Free energy of the spin-½ anisotropic XY antiferromagnet in a field on the prismatic pentagonal lattice with two types of bond at T = 12

The infinite prismatic pentagonal lattice has sites A, B and C in each cell (x,y). With a bare letter meaning cell 0, the bonds of type 1 are the translates of A–B, A–B(−1,0), A–C(0,−1) and B–C; those of type 2 are the translates of C–C(1,0). Each site has Pauli matrices X, Y, Z, and H is the sum of 2 XᵢXⱼ + YᵢYⱼ over bonds of type 1, 4 XᵢXⱼ + 2 YᵢYⱼ over bonds of type 2 and −2 Zᵢ over sites. Bound f = −T ln tr e^(−H/T) per site.

Bounds are rounded outwards (lower ones down, upper ones up). Gaps and their scale Δ come from the printed numbers, and Δ is rounded up.

Cover the lattice with copies of a tile of N sites. The product of their Gibbs states gives Nf ≤ −T ln tr e^(−H_tile/T) + ⟨cut bonds⟩ (Gibbs–Bogoliubov). For a lower bound, put bonds related by H's symmetries in one class, and divide each coupling in the tile by the share of its class that the tiles keep. H is then the mean of that tiling's symmetric images, and as f is concave in H, Nf is at least the scaled tile's free energy.

The tile 1 = A, 2 = B, 3 = C has these levels.
even number of ↓: on ↑↑↑, ↑↓↓, ↓↑↓, ↓↓↑, [−6, 1, 0, 1; 1, 2, 3, 0; 0, 3, 2, 3; 1, 0, 3, 2] gives −2√10, −2, 2, 2√10
odd number of ↓: on ↑↑↓, ↑↓↑, ↓↑↑, ↓↓↓, [−2, 3, 0, 1; 3, −2, 3, 0; 0, 3, −2, 1; 1, 0, 1, 6] gives −2√10, −2, 2, 2√10
The trace is 2e^(0.527046) + 2e^(1/6) + 2e^(−1/6) + 2e^(−0.52705) ≈ 8.6242, and the cut bonds average zero, so f ≤ −8.6182. It lacks a class of bond, and so gives no lower bound.

These are the bounds from the tiles found to keep the most squared coupling, with times that leave out that search.
N | bonds kept | f ≥ | f ≤ | time
3 | 2 of 5 | – | −8.6182 | <0.01 s
6 | 6 of 10 | −9.4212 | −8.7837 | 0.01 s
9 | 10 of 15 | −9.2608 | −8.8376 | 0.1 s

Now order the sites by y, then x, then letter. Give each a shield, a few earlier sites, and let h be its bonds to earlier sites plus its field. By strong subadditivity, f is at least the mean over sites of ⟨h⟩ − T[S(site and shield) − S(shield)]. Each term alone is at least −T ln λmax(R), where R is e^(−h/T) traced over the site.
A has the earlier neighbours B(−1,0), C(0,−1), and R has eigenvalues 2.028, 2.056, 2.141, 2.169. Its shield then grows by C(−1,0), C(1,−1).
B has the earlier neighbour A, and R has eigenvalues 2.061, 2.064. Its shield then grows by C(−1,0), C(1,−1), C(2,−1).
C has the earlier neighbours B, C(−1,0), and R has eigenvalues 2.063, 2.120, 2.294, 2.351. Its shield then grows by C(2,−1), C(1,−1).
So −4 ln(2.169 × 2.064 × 2.351) gives f ≥ −9.42. The Markov entropy decomposition instead minimizes that mean over density matrices that agree wherever their images under H's symmetries overlap, with shields grown to k sites. Its gap to the best tiling's f ≤ −8.8376 is given relative to Δ = 0.700, the most that the best lower bound lets f lie below −T ln 2.
k | unknown averages | f ≥ | gap/Δ | time
1 | 31 | −9.2003 | 52% | 0.1 s
2 | 38 | −9.0347 | 28% | 0.1 s
3 | 136 | −9.0182 | 26% | 0.2 s
4 | 547 | −9.0170 | 26% | 1 s

These are some uncertified averages in the density matrices that attain those bounds.
average | k = 1 | k = 2 | k = 4
⟨XX⟩ on A, B | −0.273 | −0.171 | −0.159
⟨YY⟩ on A, B | −0.074 | −0.080 | −0.079
⟨XX⟩ on A, C(0,−1) | −0.298 | −0.171 | −0.158
⟨YY⟩ on A, C(0,−1) | −0.078 | −0.081 | −0.077
⟨XX⟩ on C, C(1,0) | −0.346 | −0.300 | −0.313
⟨YY⟩ on C, C(1,0) | −0.127 | −0.157 | −0.157
⟨Z⟩ on A | 0.155 | 0.157 | 0.158
⟨Z⟩ on C | 0.137 | 0.142 | 0.142
⟨XX⟩ on B(−1,0), C(0,−1) | 0.847 | 0.395 | 0.018

With translations as the only lattice symmetry, k = 3 gives −9.0300. For comparison, the high-temperature series −T ln 2 − (26/3)T⁻¹ + 53T⁻³ is no bound. It is set beside the bounds on f here.
T | k = 3 ≥ | tiles ≤ | series
48 | −33.452 | −33.405 | −33.451
24 | −16.995 | −16.901 | −16.993
12 | −9.019 | −8.837 | −9.009
6 | −5.454 | −5.114 | −5.358
3 | −4.187 | −3.612 | −3.005